Thermal correlation of the spin-½ transverse-field Ising ferromagnet on the honeycomb lattice at T = 5

The infinite honeycomb lattice has sites A and B in each cell (x,y). The bonds are A–B, A–B(−1,0), A–B(0,−1) and their translates, where a bare letter means cell 0. Each site has Pauli matrices X, Y, Z, and H is the sum of −XᵢXⱼ over bonds and −2 Zᵢ over sites. Bound ⟨X₁X₂⟩, where spin 1 is on A and spin 2 is on B, in any equilibrium state at temperature T = 5 that has all of H's symmetries.

Bounds are rounded outwards (lower ones down, upper ones up), unless marked "about". Gaps come from the printed numbers.

In equilibrium no local operator a can lower the free energy, which gives the energy–entropy balance ⟨a†[H,a]⟩/T ≥ ⟨a†a⟩ ln(⟨a†a⟩/⟨aa†⟩). The right side is convex, and so at least its tangent (1 + t)⟨a†a⟩ − c⟨aa†⟩ whenever c ≥ eᵗ.

Number the nearby sites 3 = B(−1,0), 4 = B(0,−1), 5 = A(1,0), 6 = A(0,1). Then [H, X₁] = −4iY₁ and [H, Z₁] = 2iY₁X₂ + 2iY₁X₃ + 2iY₁X₄, and so on. Symmetry, with complex conjugation, reduces the averages needed below to m₁ = ⟨X₁X₂⟩, m₂ = ⟨Y₁Y₂⟩, m₃ = ⟨Z₁Z₂⟩, m₄ = ⟨X₂X₃⟩, m₅ = ⟨Z₁⟩ and m₆ = ⟨Z₁X₂X₃⟩. Each inequality is scaled to whole numbers.

For a lower bound:
a = Z₂ has ⟨a†a⟩ = 1, ⟨aa†⟩ = 1 and ⟨a†[H,a]⟩ = 6m₁, and with t = 0, c = 1 gives m₁ ≥ 0.
So m₁ ≥ 0.

For an upper bound:
a = X₁X₂ + Y₁Y₂ + Z₁Z₂ has ⟨a†a⟩ = 3 − 2m₁ − 2m₂ − 2m₃, ⟨aa†⟩ = 3 − 2m₁ − 2m₂ − 2m₃ and ⟨a†[H,a]⟩ = 16m₁ − 16m₄, and with t = 0, c = 1 gives m₁ − m₄ ≥ 0.
a = −iY₂ − X₁Z₂ − iY₁ − Z₁X₂ has ⟨a†a⟩ = 4 + 4m₁ + 4m₂ − 4m₃, ⟨aa†⟩ = 4 − 4m₁ + 4m₂ + 4m₃ and ⟨a†[H,a]⟩ = 8 + 24m₁ + 8m₂ − 8m₃ + 16m₄, and with t = 1, c = 11/4 gives 23 − 71m₁ + 23m₂ + 87m₃ + 16m₄ ≥ 0.
a = X₂ − iY₂ − X₁Z₂ has ⟨a†a⟩ = 3 + 2m₁ + 2m₅, ⟨aa†⟩ = 3 − 2m₁ − 2m₅ and ⟨a†[H,a]⟩ = 12 + 16m₁ + 4m₂ + 8m₄ + 14m₅ + 4m₆, and with t = 3/2, c = 9/2 gives 21 − 27m₁ + 2m₂ + 4m₄ − 28m₅ + 2m₆ ≥ 0.
a = Z₂ + iX₁Y₂ + iY₁X₂ + Z₁ has ⟨a†a⟩ = 4 + 4m₁ − 4m₂ + 4m₃, ⟨aa†⟩ = 4 − 4m₁ + 4m₂ + 4m₃ and ⟨a†[H,a]⟩ = 8 + 24m₁ − 8m₂ + 8m₃ + 16m₄ + 32m₅, and with t = 3/2, c = 9/2 gives 12 − 29m₁ + 33m₂ + 12m₃ + 4m₄ + 8m₅ ≥ 0.
a = −iY₂ − X₁Z₂ + iY₁ + Z₁X₂ has ⟨a†a⟩ = 4 + 4m₁ − 4m₂ + 4m₃, ⟨aa†⟩ = 4 − 4m₁ − 4m₂ − 4m₃ and ⟨a†[H,a]⟩ = 8 + 24m₁ − 8m₂ + 8m₃ + 16m₄ + 32m₅, and with t = 3/2, c = 9/2 gives 12 − 29m₁ − 12m₂ − 33m₃ + 4m₄ + 8m₅ ≥ 0.
Added with weights 247, 8, 7, 2, 22, these make 619 − 1206m₁ − 6m₃ + 5m₄ − 4m₅ + 14m₆ ≥ 0. As no m exceeds 1 in size, m₁ ≤ 36/67, about 0.537.

Imposing this for every a on k connected sites, at 12 equally spaced t up to ±1.1, with stationarity and positive density matrices on k + 1 sites, is a semidefinite program. Gaps are relative to the last interval's midpoint, 0.207.
k | shapes of k sites | unknown averages | m₁ ≥ | m₁ ≤ | gap | time
1 | 1 | 4 | −0.004 | 0.981 | 476% | 0.08 s
2 | 1 | 12 | 0.092 | 0.389 | 143% | 0.1 s
3 | 1 | 74 | 0.126 | 0.287 | 78% | 1 s

At k = 3, the range is [−0.799, 0.799] without the balance inequalities, [0.125, 0.663] with only the negative t, [0.104, 0.291] with only the positive t, and [0.122, 0.300] with four t up to ±0.9. Leaving out stationarity gives [0.111, 0.311]. At other temperatures, with the t spaced to suit, it is [0.045, 0.055] at T = 20, [0.080, 0.122] at T = 10, [0.163, 0.538] at T = 5/2 and [0.169, 0.617] at T = 5/4.